Ground-state bootstrap of three planar rotors with antiferromagnetic coupling

The angles φⱼ have period 2π, and nⱼ = −i ∂/∂φⱼ has no cut-off. H = n₁² + n₂² + 2n₃² + V, with
  V = −6 cos φ₁ − 4 cos φ₂ + 2 cos φ₃ + 3 cos(φ₁ − φ₃) + 3 cos(φ₂ − φ₃).
Bound the ground energy E₀ on both sides.

Bounds, including derived ones, are rounded outwards (lower ones down, upper ones up). Gaps and growth factors come from the printed numbers.

The ground state is invariant under (φ₁, φ₂, φ₃) → (−φ₁, −φ₂, −φ₃). For an angle θ, write i[H, θ] = 2κm with [θ, m] = i, and V′ = i[m, V]. The stationarity of m sin tθ is the recursion 2κt⟨m cos tθ m⟩ = ⟨V′ sin tθ⟩ − ½κt³⟨cos tθ⟩. For instance, at t = 1:
  θ = φ₁: κ = 1, m = n₁, V′ = 6 sin φ₁ − 3 sin(φ₁ − φ₃)
    ⟨m cos θ m⟩ = 1.5 − 0.25⟨cos φ₁⟩ − 0.75⟨cos φ₃⟩ − 1.5⟨cos 2φ₁⟩ + 0.75⟨cos(2φ₁ − φ₃)⟩
  θ = φ₁ − φ₃: κ = 3, m = (n₁ − 2n₃)/3, V′ = (6 sin φ₁ + 4 sin φ₃ − 9 sin(φ₁ − φ₃) − 6 sin(φ₂ − φ₃))/3
    ⟨m cos θ m⟩ = (−9 − 4⟨cos φ₁⟩ + 6⟨cos φ₃⟩ − 9⟨cos(φ₁ − φ₃)⟩ − 6⟨cos(φ₁ − φ₂)⟩ − 6⟨cos(2φ₁ − φ₃)⟩ + 4⟨cos(φ₁ − 2φ₃)⟩ + 9⟨cos(2φ₁ − 2φ₃)⟩ + 6⟨cos(φ₁ + φ₂ − 2φ₃)⟩)/36
  θ = φ₂: κ = 1, m = n₂, V′ = 4 sin φ₂ − 3 sin(φ₂ − φ₃)
    ⟨m cos θ m⟩ = 1 − 0.25⟨cos φ₂⟩ − 0.75⟨cos φ₃⟩ − ⟨cos 2φ₂⟩ + 0.75⟨cos(2φ₂ − φ₃)⟩

For a real periodic F, H is the local energy ε = (H exp F)/exp F plus a positive form in the operators ∂ⱼ − ∂ⱼF. Take
  F = 1.6 cos φ₁ + 1.3 cos φ₂ − 0.6 cos φ₃ − 0.3 cos(φ₁ − φ₃) − 0.3 cos(φ₂ − φ₃)
  ∂₁F = −1.6 sin φ₁ + 0.3 sin(φ₁ − φ₃)
  ∂₂F = −1.3 sin φ₂ + 0.3 sin(φ₂ − φ₃)
  ∂₃F = 0.6 sin φ₃ − 0.3 sin(φ₁ − φ₃) − 0.3 sin(φ₂ − φ₃)
  ε = −2.755 − 4.76 cos φ₁ − 3.06 cos φ₂ + 1.67 cos φ₃ + 1.28 cos 2φ₁ + 2.1 cos(φ₁ − φ₃) − 0.18 cos(φ₁ − φ₂) + 0.845 cos 2φ₂ + 2.1 cos(φ₂ − φ₃) + 0.36 cos 2φ₃ − 0.48 cos(2φ₁ − φ₃) + 0.36 cos(φ₁ − 2φ₃) − 0.39 cos(2φ₂ − φ₃) + 0.36 cos(φ₂ − 2φ₃) + 0.135 cos(2φ₁ − 2φ₃) + 0.18 cos(φ₁ + φ₂ − 2φ₃) + 0.135 cos(2φ₂ − 2φ₃)
A sum of squares proves ε ≥ −12.34, so E₀ ≥ −12.34.

At level L, an operator O combines products of up to L of V's exponentials, and of up to L − 1 with one nⱼ. Every state has ⟨O†O⟩ ≥ 0, and the ground state is stationary and has ⟨O†[H, O]⟩ ≥ 0 too. The least and greatest ⟨H⟩ that they allow bound E₀, by exactly checked semidefinite duals. The gap is from the lower bound to the best trial energy, relative to the zero-point energy, E₀ − min V ≈ 6.28.

L | operators | lower, from ⟨O†O⟩ alone | lower | upper | gap | seconds
1 | 14 | −12.21 | −12.14 | none | 0.067 | 0.06
2 | 78 | −11.746 | −11.7258 | −10.50 | 7.8×10⁻⁴ | 9

Trial states give E₀ ≤ −11.58 (a product state) and E₀ ≤ −11.7209 (all |nⱼ| ≤ 9). With constraints left out at level 2:

restriction | lower | distance from the best trial energy grows by
no product of two exponentials | −11.752 | ×6.3
no new operator uses φ₁ | −11.734 | ×2.7
no new operator uses φ₂ | −11.734 | ×2.7

The constraints bound other means too. The last two columns are uncertified.

mean of | certified at level 2, with ⟨H⟩ ≤ the trial energy | an optimum of ⟨O†O⟩ ≥ 0 at level 1 | product state
cos(φ₁ − φ₃) | [−0.7442, −0.7409] | −0.75 | −0.71
cos(φ₂ − φ₃) | [−0.7371, −0.7338] | −0.74 | −0.70
cos φ₁ | [0.8712, 0.8725] | 0.87 | 0.88
cos φ₂ | [0.8501, 0.8521] | 0.85 | 0.86

O = −0.5 sin φ₁ − sin φ₂ + 0.4 sin φ₃ has zero mean, ⟨O[H, O]⟩ ≤ 1.188 and ⟨O²⟩ ≥ 0.408, so E₁ − E₀ ≤ 2.912 (diagonalization gives 2.764). The harmonic approximation min V + ½Σω, with min V ≈ −18 and ω ≈ 3.02, 4.05, 6.20, gives −11.365, which is provably too high.